Forces and potentials from energy bounds for ¹A₁ and ³A₁ in two electrons on charges 1, 1/2 and 1/2 (equilateral triangle, R = 2 bohr)

Two electrons move in the continuum around fixed point charges: X(1), X(2) and X(3) form an equilateral triangle of side R, where R = 2. In atomic units Ĥ = h₁ + h₂ + 1/r₁₂, with h = −∇²/2 − 1/r_X(1) − (1/2)/r_X(2) − (1/2)/r_X(3). Energies omit the Coulomb energy among the centres, (1/4)/2 + 2·(1/2)/2 = 0.625. The point group is C2v, with X(1) at (0, 0, 0.87), X(2) at (0, 1.00, −0.87) and X(3) at (0, −1.00, −0.87). In each of the sectors ¹A₁ (totally symmetric) and ³A₁, the levels are E₀ ≤ E₁ ≤ …, with each multiplet counted once. What does an enclosure of E₀ prove about the exact state?

Bounds are rounded outwards (lower ones and ρ down, upper ones up), and the factor 2λ + 2c − s is rounded up. Relative widths come from the printed numbers.

Certified lower bounds on the levels of h include −1.0297 (1a₁), −0.5474 (2a₁), −0.3492 (3a₁) and −0.2359 (4a₁). Their sums bound the levels of Ĥ, as the repulsion is positive. Bazley's projection, 1/r₁₂ ≥ (Q r₁₂ Q)⁻¹ with Q spanned by the pairs of 41 orbitals, restores part of it:

sector | some low configurations without repulsion | Bazley's E₀ ≥ | Bazley's E₁ ≥
¹A₁ | (1a₁)² −2.0594, 1a₁ 2a₁ −1.5771, 1a₁ 3a₁ −1.3789 | −1.5204 | −1.1710
³A₁ | 1a₁ 2a₁ −1.5771, 1a₁ 3a₁ −1.3789, 1a₁ 4a₁ −1.2656 | −1.2459 | −1.1553

A normalized ψ of K correlated Gaussians has λ = ⟨Ĥ⟩ and r = (Ĥ − λ)ψ. Even with half its kinetic energy, h is certified to stay above −1.55. So with T the electrons' kinetic energy and any s > 0, Ĥ + c ≥ (T + s)/2 for c = 3.1 + s/2. Given ρ ≤ E₁ and μ ≥ ⟨r|(Ĥ + c)⁻¹|r⟩, the weighted Temple inequality bounds λ − E₀ by ε = μ(ρ + c)/(ρ − λ). Where Bazley's bound on E₀ is closer, ε is the distance to that. The part χ of ψ orthogonal to the exact state lies above ρ and has ⟨χ|Ĥ − E₀|χ⟩ ≤ ε, so ‖χ‖² ≤ b = ε/(ρ − λ) and ⟨χ|T|χ⟩ ≤ τ = 2ε + (2λ + 2c − s)b. By hydrogen's inequality ⟨χ|1/r|χ⟩ ≤ ‖χ‖‖∇χ‖, its 1/r₁₂ is at most √(bτ), and its Σ1/r over both electrons twice that. For an operator A ≥ 0, √⟨A⟩ obeys the triangle inequality, so the exact mean lies between the two values (√⟨ψ|A|ψ⟩ ± √⟨χ|A|χ⟩)², once the larger is divided by 1 − b. Each step is rounded outwards, with μ covering the rounding of λ, and each ± has one more unit in its last digit for the rounding of the root before it.

¹A₁ has ρ = −1.171, s = 1 and c = 3.6. Some smaller bases give:

K | λ | μ | ε | b | τ | √(T in ψ) ± √τ | exact T
32 | −1.50456 | 0.000311 | 0.00227 | 0.00681 | 0.0264 | 0.889 ± 0.164 | [0.52, 1.12]
64 | −1.504680 | 3.06×10⁻⁵ | 0.000223 | 0.000669 | 0.00259 | 0.8895 ± 0.0510 | [0.70, 0.89]
128 | −1.5046915 | 3.10×10⁻⁶ | 0.0000226 | 6.78×10⁻⁵ | 0.000263 | 0.8895 ± 0.0164 | [0.762, 0.821]

At K = 256 (43 s), λ = −1.50469259 and μ = 3.97×10⁻⁷. Rounding up, ε = 0.00000289, b = 0.00000289/0.33369259 = 8.67×10⁻⁶, τ = 2·0.00000289 + 3.20·8.67×10⁻⁶ = 3.36×10⁻⁵ and √(bτ) = 1.71×10⁻⁵.

A | mean in ψ | its root ± √(bound in χ) | exact mean | relative width
T | 0.791188 | 0.88949 ± 0.00581 | [0.780, 0.802] | 2.8%
1/r₁₂ | 0.466641 | 0.68311 ± 0.00415 | [0.460, 0.473] | 2.8%
Σ1/r_X(1) | 1.615244 | 1.27092 ± 0.00586 | [1.600, 1.631] | 1.9%
Σ1/r_X(2) | 1.147277 | 1.07111 ± 0.00586 | [1.134, 1.160] | 2.3%

³A₁ has ρ = −1.156, s = 1 and c = 3.6. Some smaller bases give:

K | λ | μ | ε | b | τ | √(T in ψ) ± √τ | exact T
32 | −1.2426 | 0.000646 | 0.0033 | 0.0382 | 0.149 | 0.927 ± 0.388 | [0.2, 1.8]
64 | −1.24294 | 9.18×10⁻⁵ | 0.00259 | 0.0298 | 0.117 | 0.927 ± 0.344 | [0.3, 1.7]
128 | −1.242980 | 8.70×10⁻⁶ | 0.000245 | 0.00282 | 0.0110 | 0.927 ± 0.106 | [0.67, 1.08]

At K = 256 (37 s), λ = −1.2429836 and μ = 1.32×10⁻⁶. Rounding up, ε = 0.0000371, b = 0.0000371/0.0869836 = 0.000427, τ = 2·0.0000371 + 3.72·0.000427 = 0.00167 and √(bτ) = 0.000845.

A | mean in ψ | its root ± √(bound in χ) | exact mean | relative width
T | 0.85997 | 0.9273 ± 0.0410 | [0.78, 0.94] | 19%
1/r₁₂ | 0.29678 | 0.5448 ± 0.0292 | [0.265, 0.330] | 22%
Σ1/r_X(1) | 1.39468 | 1.1810 ± 0.0413 | [1.29, 1.50] | 15%
Σ1/r_X(2) | 1.00505 | 1.0025 ± 0.0413 | [0.92, 1.09] | 17%

The total energy E is E₀ ∈ [λ − ε, λ] plus the centres' own 0.625. The virial theorem gives the force on a uniform stretch, −R dE/dR = E + ⟨T⟩:

state | E | E + ⟨T⟩ | dE/dR | the frame tends to
¹A₁ | [−0.8797, −0.8796] | [−0.0997, −0.0776] | [0.038, 0.050] | shrink
³A₁ | [−0.6181, −0.6179] | [0.1619, 0.3221] | [−0.162, −0.080] | expand

The exact means are ordered (with overlapping ones in braces) as follows.
T: {¹A₁, ³A₁}
1/r₁₂: ³A₁ < ¹A₁
Σ1/r_X(1): ³A₁ < ¹A₁
Σ1/r_X(2): ³A₁ < ¹A₁